Magnetization curves of an Ising model on the stretched triangular lattice, with J₁, J₂, J₃ and J₅

The infinite stretched triangular lattice consists of the integer points (x, y) with x + y even, with metric R² = x² + 5y². Each site has a spin σ = ±1, and H = Σ J σᵢσⱼ, counting each pair once, with couplings labelled by symmetry class.

class | R² | example | pairs per site
1 | 4 | (0,0) to (2,0) | 1
2 | 6 | (0,0) to (1,1) | 2
3 | 14 | (0,0) to (3,1) | 2
5 | 20 | (0,0) to (0,2) | 1

Bound the least energy per site E₀ at each magnetization M from 0 to 1, for (J₁, J₂, J₃, J₅) = (10, −4, 11, −2), (5, 1, 1, −1), (20, 7, 2, −5), (3, 1, 3, 1) and (20, −4, 6, 1).

With spatial averages M = ⟨σ⟩ and C = ⟨σᵢσⱼ⟩, the energy per site is E = J₁C₁ + 2J₂C₂ + 2J₃C₃ + J₅C₅. An inequality that holds in every state of a small cluster can be averaged over all the cluster's symmetry images. That makes it a linear constraint on these moments in any configuration, periodic or not. Below, a, b, c, … are the values on a cluster's sites, in order, and brackets give the classes of their pairs. Coexisting domains of two structures attain the chord between their points (M, E). Kanamori's method proves a chord to be E₀ by writing E minus the chord as a sum of nonnegative terms.

For (10, −4, 11, −2), E = 10C₁ − 8C₂ + 22C₃ − 2C₅. A search of periodic cells suggests these structures, with moments (M, C₁, C₂, C₃, C₅):
I: σ = −1 only where x ≡ 0, 1, 2 mod 6 (6-site cell); (0, −1/3, 1/3, −1, 1); E = −30
II: σ = −1 only where x ≡ 0, 1 mod 5 (5-site cell); (1/5, −3/5, 1/5, −3/5, 1); E = −114/5
III: σ = +1 everywhere; (1, 1, 1, 1, 1); E = 22

On the pair a (0,0), b (3,1) [in class 3], L₁ = ⟨(1−a)(1−b)⟩ = 1 − 2M + C₃ ≥ 0.
On the triangle a (0,0), b (2,0), c (1,1) [ab in class 1; ac, bc in 2], ⟨(a+b−c)²⟩ = 3 + 2C₁ − 4C₂ ≥ 1, as the sum is odd, so L₂ = 1 + C₁ − 2C₂ ≥ 0.
On (−2,0), (0,0), (1,1) [ab in 1; bc in 2; ac in 3], (a+b+c)² ≥ 1 gives L₃ = 1 + C₁ + C₂ + C₃ ≥ 0.
Chord I–II is exact, as E − (36M − 30) = 18L₁ + 6L₂ + 4L₃ + 2(1 − C₅) ≥ 0.
On (0,0), (2,0) [in class 1], L₄ = ⟨(1−a)(1−b)⟩ = 1 − 2M + C₁ ≥ 0.
Chord II–III is exact, as E − (56M − 34) = 22L₁ + 4L₂ + 6L₄ + 2(1 − C₅) ≥ 0.

So in a field, with energy E − hM, M = 0 for 0 < h < 36, M = 1/5 for 36 < h < 56 and M = 1 for h > 56. A linear program at fixed M also bounds E₀, starting from the range that the one-site moment leaves each term alone (Fréchet's inequalities). The table gives its bound at the M of I and II as larger clusters are admitted, and the worst gap there, relative to the 30 by which I beats a random arrangement with the same M, which has E = 0.

M | 0 | 1/5 | gap
each term alone (Fréchet) | −42 | −146/5 | 40%
plus L on ≤ 3 sites | −30 | −114/5 | 0

For (5, 1, 1, −1), E = 5C₁ + 2C₂ + 2C₃ − C₅. The candidates are:
IV: σ = −1 only where x ≡ 0, 1 mod 4 (4-site cell); (0, −1, 0, 0, 1); E = −6
II: M = 1/5, E = −24/5
V: σ = −1 only where x ≡ 0 mod 4 (4-site cell); (1/2, 0, 0, 0, 1); E = −1
III: M = 1, E = 8

Chord IV–II is exact, as E − (6M − 6) = 2L₃ + 3L₄ + (1 − C₅) ≥ 0.
On the parallelogram a (0,0), b (2,0), c (−1,1), d (1,1) [ab, cd in 1; ac, ad, bd in 2; bc in 3], ⟨(a+b+c+d−1)²⟩ = 5 − 8M + 4C₁ + 6C₂ + 2C₃ ≥ 1, so L₅ = 2 − 4M + 2C₁ + 3C₂ + C₃ ≥ 0.
Chord II–V is exact, as E − ((38/3)M − 22/3) = (4/3)L₁ + (11/3)L₄ + (2/3)L₅ + (1 − C₅) ≥ 0.
On (0,0), (1,1) [in class 2], L₆ = ⟨(1−a)(1−b)⟩ = 1 − 2M + C₂ ≥ 0.
Chord V–III is exact, as E − (18M − 10) = 2L₁ + 5L₄ + 2L₆ + (1 − C₅) ≥ 0.
So M = 0 for 0 < h < 6, M = 1/5 for 6 < h < 38/3, M = 1/2 for 38/3 < h < 18 and M = 1 for h > 18. At M = 0 the linear program's bound, with Fréchet's inequalities always kept, drops from −6 to −44/7 without L₃. No other single L matters there.

For (20, 7, 2, −5), E = 20C₁ + 14C₂ + 4C₃ − 5C₅. The candidates are:
IV: M = 0, E = −25
VI: σ = −1 only where x ≡ 0 mod 3 (3-site cell); (1/3, −1/3, −1/3, 1, 1); E = −37/3
V: M = 1/2, E = −5
III: M = 1, E = 33

On the sites of L₃, (a+b−c)² ≥ 1 gives L₇ = 1 + C₁ − C₂ − C₃ ≥ 0.
Chord IV–VI is exact, as E − (38M − 25) = 9L₄ + 5L₅ + L₇ + 5(1 − C₅) ≥ 0.
Chord VI–V is exact, as E − (44M − 27) = 12L₄ + 4L₅ + 2L₆ + 5(1 − C₅) ≥ 0.
Chord V–III is exact, as E − (76M − 43) = 4L₁ + 20L₄ + 14L₆ + 5(1 − C₅) ≥ 0.
So M = 0 for 0 < h < 38, M = 1/3 for 38 < h < 44, M = 1/2 for 44 < h < 76 and M = 1 for h > 76. At M = 0 the linear program's bound drops from −25 to −35 without L₅ and −77/3 without L₇. No other single L matters there.

For (3, 1, 3, 1), E = 3C₁ + 2C₂ + 6C₃ + C₅. The candidates are:
I: M = 0, E = −16/3
II: M = 1/5, E = −4
VII: σ = −1 only where x − y ≡ 0 mod 3 (3-site cell); (1/3, −1/3, 1/3, −1/3, −1/3); E = −8/3
VIII: σ = −1 only at (0,0), with periods (4,0), (2,2) (4-site cell); (1/2, 0, 0, 0, 0); E = 0
III: M = 1, E = 12

On a (1,−1), b (−2,0), c (0,0), d (4,0), e (1,1), f (3,1), add these lines, whose means follow the arrows:
  −(a + b + c + d + e + f) → −6M
  bc + ef → 2C₁
  ce + df → 2C₂
  ab + ad + be + cf + de → 5C₃
  ae → C₅
Over 2⁶ states the least sum is −4, so L₈ = 4 − 6M + 2C₁ + 2C₂ + 5C₃ + C₅ ≥ 0.
Chord I–II is exact, as E − ((20/3)M − 16/3) = (1/3)L₂ + (4/9)L₃ + (10/9)L₈ + (1/9)(1 − C₅) ≥ 0.
Chord II–VII is exact, as E − (10M − 6) = L₁ + L₄ + L₈ ≥ 0.
On a (0,0), b (1,1), c (3,1), d (0,2) [bc in 1; ab, bd in 2; ac, cd in 3; ad in 5], ⟨(a+b+c+d−1)²⟩ = 5 − 8M + 2C₁ + 4C₂ + 4C₃ + 2C₅ ≥ 1, so L₉ = 2 − 4M + C₁ + 2C₂ + 2C₃ + C₅ ≥ 0.
Chord VII–VIII is exact, as E − (16M − 8) = 4L₁ + 2L₄ + L₉ ≥ 0.
On (0,0), (0,2) [in class 5], L₁₀ = ⟨(1−a)(1−b)⟩ = 1 − 2M + C₅ ≥ 0.
Chord VIII–III is exact, as E − (24M − 12) = 6L₁ + 3L₄ + 2L₆ + L₁₀ ≥ 0.
So M = 0 for 0 < h < 20/3, M = 1/5 for 20/3 < h < 10, M = 1/3 for 10 < h < 16, M = 1/2 for 16 < h < 24 and M = 1 for h > 24. At M = 0 the linear program's bound drops from −16/3 to −6 without L₂, −160/29 without L₃ and −20/3 without L₈. No other single L matters there.

For (20, −4, 6, 1), E = 20C₁ − 8C₂ + 12C₃ + C₅. The candidates are:
IX: σ = −1 only where x − y ≡ 0 mod 4 (2-site cell); (0, −1, 0, 0, −1); E = −21
II: M = 1/5, E = −99/5
VII: M = 1/3, E = −41/3
III: M = 1, E = 25

On a (1,−1), b (−2,0), c (0,0), d (2,0), e (4,0), f (1,1), add:
  −(c + d) − 2(a + b + e + f) → −10M
  2(bc + de) + cd → 5C₁
  ac + ad + cf + df → 4C₂
  2(ab + ae + bf + ef) → 8C₃
  2af → 2C₅
Over 2⁶ states the least sum is −7, so L₁₁ = 7 − 10M + 5C₁ + 4C₂ + 8C₃ + 2C₅ ≥ 0.
Chord IX–II is exact, as E − (6M − 21) = 9L₂ + 8L₃ + (1/2)L₄ + (1/2)L₁₁ ≥ 0.
Chord II–VII is exact, as E − (46M − 29) = 8L₁ + 5L₂ + (25/2)L₄ + (1/2)L₁₁ ≥ 0.
Chord VII–III is exact, as E − (58M − 33) = 12L₁ + 4L₂ + 16L₄ + L₁₀ ≥ 0.
So M = 0 for 0 < h < 6, M = 1/5 for 6 < h < 46, M = 1/3 for 46 < h < 58 and M = 1 for h > 58. At M = 0 the linear program's bound drops from −21 to −39 without L₂, −503/21 without L₃ and −149/7 without L₁₁. No other single L matters there.

The searches whose results were kept took 0.2 s, with candidate clusters and inequalities already listed.